The one-dimensional soft-Coulomb model of Li–H

Four electrons on a continuous line repel by w(r) = 1/√(r² + 1), in atomic units. Fixed nuclei of charges 3 and 1 at x = −3 and 3 attract each with v(x) = −3/√((x + 3)² + 1) − 1/√((x − 3)² + 1). E is the lowest singlet, and E′ the second singlet. Nuclear repulsion is not included.

Bounds, including those on v and orbital energies, are rounded outwards (lower ones down, upper ones up). Gaps come from the printed numbers.

Cutting the line at ±24 with Neumann conditions can only lower E, and v ≥ −0.180 outside. With one, two, three or four electrons out there, their repulsion dropped and the rest bounded as below, the energy is at least −5.071 − 0.180 = −5.251, −4.232 − 2 × 0.180 = −4.592, −2.503 − 3 × 0.180 = −3.043 or −4 × 0.180 = −0.720. So a lower bound for |x| < 24 holds on the whole line, up to −5.251.

At the nuclei, v(−3) = −3 − 1/√37 = −3.164 and v(3) = −3/√37 − 1 = −1.493. Inside the cuts, orbitals 1 to 6 have energies of at least −2.503, −1.541, −1.212, −1.039, −0.784, −0.603. Dropping w gives E ≥ −2 × 2.503 − 2 × 1.541 = −8.088.

A preliminary trial state gives E ≤ −5.37. Bazley's inequality w ≥ P[P(w + c)⁻¹P]⁻¹P − c holds for any projection P and shift c > 0. If P keeps the orbital products with energy under the cutoff −5.37 + 6c, all others stay at or above −5.37, and a finite matrix gives the bound. Projected singly, the pairs in the orbitals (1,1,2,2), even or odd under exchange, would trade means for harmonic means:
pair | number | ⟨w⟩ | 1/⟨1/(w + 0.05)⟩ − 0.05
(1,1) even | 1 | 0.793 | 0.743
(1,2) odd | 3 | 0.612 − 0.089 ≈ 0.523 | 0.473
(1,2) even | 1 | 0.612 + 0.089 ≈ 0.701 | 0.620
(2,2) even | 1 | 0.578 | 0.464
First order is about −8.088 + 0.793 + 3 × 0.523 + 0.701 + 0.578 ≈ −4.447. The cutoff −5.07 keeps 326 singlets and gives −5.399. The best trial state's main configurations in the first eight orbitals have these uncertified weights.
orbitals | energy | in that matrix's lowest state | in the best trial state
(1,1,2,3) | −2 × 2.503 − 1.541 − 1.212 = −7.759 | 0.6094 | 0.6006
(1,1,2,4) | −2 × 2.503 − 1.541 − 1.039 = −7.586 | 0.1312 | 0.1281
(1,1,3,3) | −2 × 2.503 − 2 × 1.212 = −7.430 | 0.0567 | 0.0627
(1,1,3,4) | −2 × 2.503 − 1.212 − 1.039 = −7.257 | 0.0422 | 0.0427
(1,1,3,6) | −2 × 2.503 − 1.212 − 0.603 = −6.821 | 0.0407 | 0.0417
(1,1,3,5) | −2 × 2.503 − 1.212 − 0.784 = −7.002 | 0.0243 | 0.0248
(1,1,2,5) | −2 × 2.503 − 1.541 − 0.784 = −7.331 | 0.0199 | 0.0191
all others | – | 0.0756 | 0.0803

Rayleigh–Ritz with walls at ±24 gives upper bounds, and gaps are relative to w's effect, 2.71.
c | cutoff | Neumann states | lower | upper | gap | time
0.05 | −5.07 | 326 | −5.399 | −5.377 | 0.81% | 0.53 s
0.2 | −4.17 | 1038 | −5.3880 | −5.3795 | 0.31% | 1.9 s
So −5.3880 ≤ E ≤ −5.3795. Removing electrons in turn (the least spin is lowest, by Lieb–Mattis) leaves [Li–H]⁺ in [−5.0682, −5.0646], costing 0.3113 to 0.3234, then [Li–H]²⁺ in [−4.23121, −4.23101], costing 0.83339 to 0.83719, then [Li–H]³⁺ in [−2.50275, −2.50274], costing 1.72826 to 1.72847.

The same method encloses the other state.
state | bound without w (inside the cuts) | main orbitals and weight | lower | upper | minus E
second singlet | −7.759 | (1,1,3,3), 66% | −5.2775 | −5.2694 | [0.1020, 0.1186]

Moving the two nuclei gives:
distance | nuclear repulsion | that plus E | E′ − E
5 | 3w(5) = 0.5883 | [−4.912, −4.901] | [0.114, 0.140]
5.5 | 3w(5.5) = 0.5367 | [−4.904, −4.892] | [0.101, 0.129]
6 | 3w(6) = 0.493197 | [−4.8949, −4.8863] | [0.1020, 0.1186]
6.5 | 3w(6.5) = 0.4562 | [−4.897, −4.881] | [0.093, 0.125]
7.5 | 3w(7.5) = 0.3965 | [−4.895, −4.878] | [0.097, 0.132]